Zero-energy scattering off a soft barrier

(a) In three dimensions H = −∇² + V (ħ²/2m = 1), with V = 40 + 40r³ for r < 1 and V = 0 beyond. The regular zero-energy solution with ℓ = 0 has the radial part 1 − a/r outside. Enclose a.
(b) As in (a), with V = 40 + 80r³ in place of 40 + 40r³.
(c) As in (a), with V = 40 + 120r³ in place of 40 + 40r³.

Bounds are rounded outwards (lower ones down, upper ones up). Gaps and percentages come from the rounded numbers as printed.

(a) Write that part as f. Then f + Kf = 1, where K takes each rⁿ in Vf to (n + 3 − rⁿ⁺²)/((n + 2)(n + 3)). K is positive for the product (f, g) = ∫Vfg r²dr, and a = (1, (1 + K)⁻¹1). The Born terms are mₖ = (1, Kᵏ1).

m₀ = (1, 1) = 40/3 + 20/3 = 20. As K ≥ 0, a ≤ 20.

K1 = 28 − 20r²/3 − 4r⁵/3, so m₁ = (1, K1) = 1120/3 − 160/3 + 560/3 − 40 − 160/33 = 5080/11. Schwinger's a ≥ 2(1, g) − (g, (1 + K)g) with constant g gives a ≥ m₀²/(m₀ + m₁) = 20²/(5300/11) = 44/53 > 0.830.

m₂ = (K1, K1) = 31360/3 − 8960/3 + 15680/3 + 16000/63 − 2240 + 2240/9 − 8960/33 + 7040/117 + 40/9 = 10760040/1001. The same step on m₀ − a = (1, K(1 + K)⁻¹1) gives a ≤ m₀ − m₁²/(m₁ + m₂) = 20 − (5080/11)²/(11222320/1001) < 0.977.

So 0.830 ≤ a ≤ 0.977, a gap of 17% of a itself. Numerically (uncertified) a ≈ 0.8834. On the same scale the lower bound misses it by 6.0%, and the upper bounds 20.000 and 0.977 by 2164% and 11%. The partial sums of the Born series Σ(−1)ᵏmₖ are 20.0, −442 and 10307, and it diverges, since its terms have begun to grow.

(b) m₀ = (1, 1) = 40/3 + 40/3 = 80/3. As K ≥ 0, a ≤ 80/3 < 26.667.

K1 = 36 − 20r²/3 − 8r⁵/3, so m₁ = (1, K1) = 480 − 160/3 + 480 − 80 − 640/33 = 8880/11. Schwinger's a ≥ 2(1, g) − (g, (1 + K)g) with constant g gives a ≥ m₀²/(m₀ + m₁) = (80/3)²/(27520/33) = 110/129 > 0.852.

m₂ = (K1, K1) = 17280 − 3840 + 17280 + 16000/63 − 5760 + 4480/9 − 15360/11 + 28160/117 + 320/9 = 73848640/3003. The same step on m₀ − a = (1, K(1 + K)⁻¹1) gives a ≤ m₀ − m₁²/(m₁ + m₂) = 80/3 − (8880/11)²/(76272880/3003) < 1.009.

So 0.852 ≤ a ≤ 1.009, a gap of 17% of a itself. Numerically (uncertified) a ≈ 0.9043. On the same scale the lower bound misses it by 5.8%, and the upper bounds 26.667 and 1.009 by 2849% and 12%. The partial sums of the Born series Σ(−1)ᵏmₖ are 26.7, −781 and 23811, and it diverges, since its terms have begun to grow.

(c) m₀ = (1, 1) = 40/3 + 20 = 100/3. As K ≥ 0, a ≤ 100/3 < 33.334.

K1 = 44 − 20r²/3 − 4r⁵, so m₁ = (1, K1) = 1760/3 − 160/3 + 880 − 120 − 480/11 = 41240/33. Schwinger's a ≥ 2(1, g) − (g, (1 + K)g) with constant g gives a ≥ m₀²/(m₀ + m₁) = (100/3)²/(42340/33) = 5500/6351 > 0.866.

m₂ = (K1, K1) = 77440/3 − 14080/3 + 38720 + 16000/63 − 10560 + 2240/3 − 3840 + 7040/13 + 120 = 38576680/819. The same step on m₀ − a = (1, K(1 + K)⁻¹1) gives a ≤ m₀ − m₁²/(m₁ + m₂) = 100/3 − (41240/33)²/(435602000/9009) < 1.034.

So 0.866 ≤ a ≤ 1.034, a gap of 18% of a itself. Numerically (uncertified) a ≈ 0.9171. On the same scale the lower bound misses it by 5.6%, and the upper bounds 33.334 and 1.034 by 3535% and 13%. The partial sums of the Born series Σ(−1)ᵏmₖ are 33.3, −1216 and 45886, and it diverges, since its terms have begun to grow.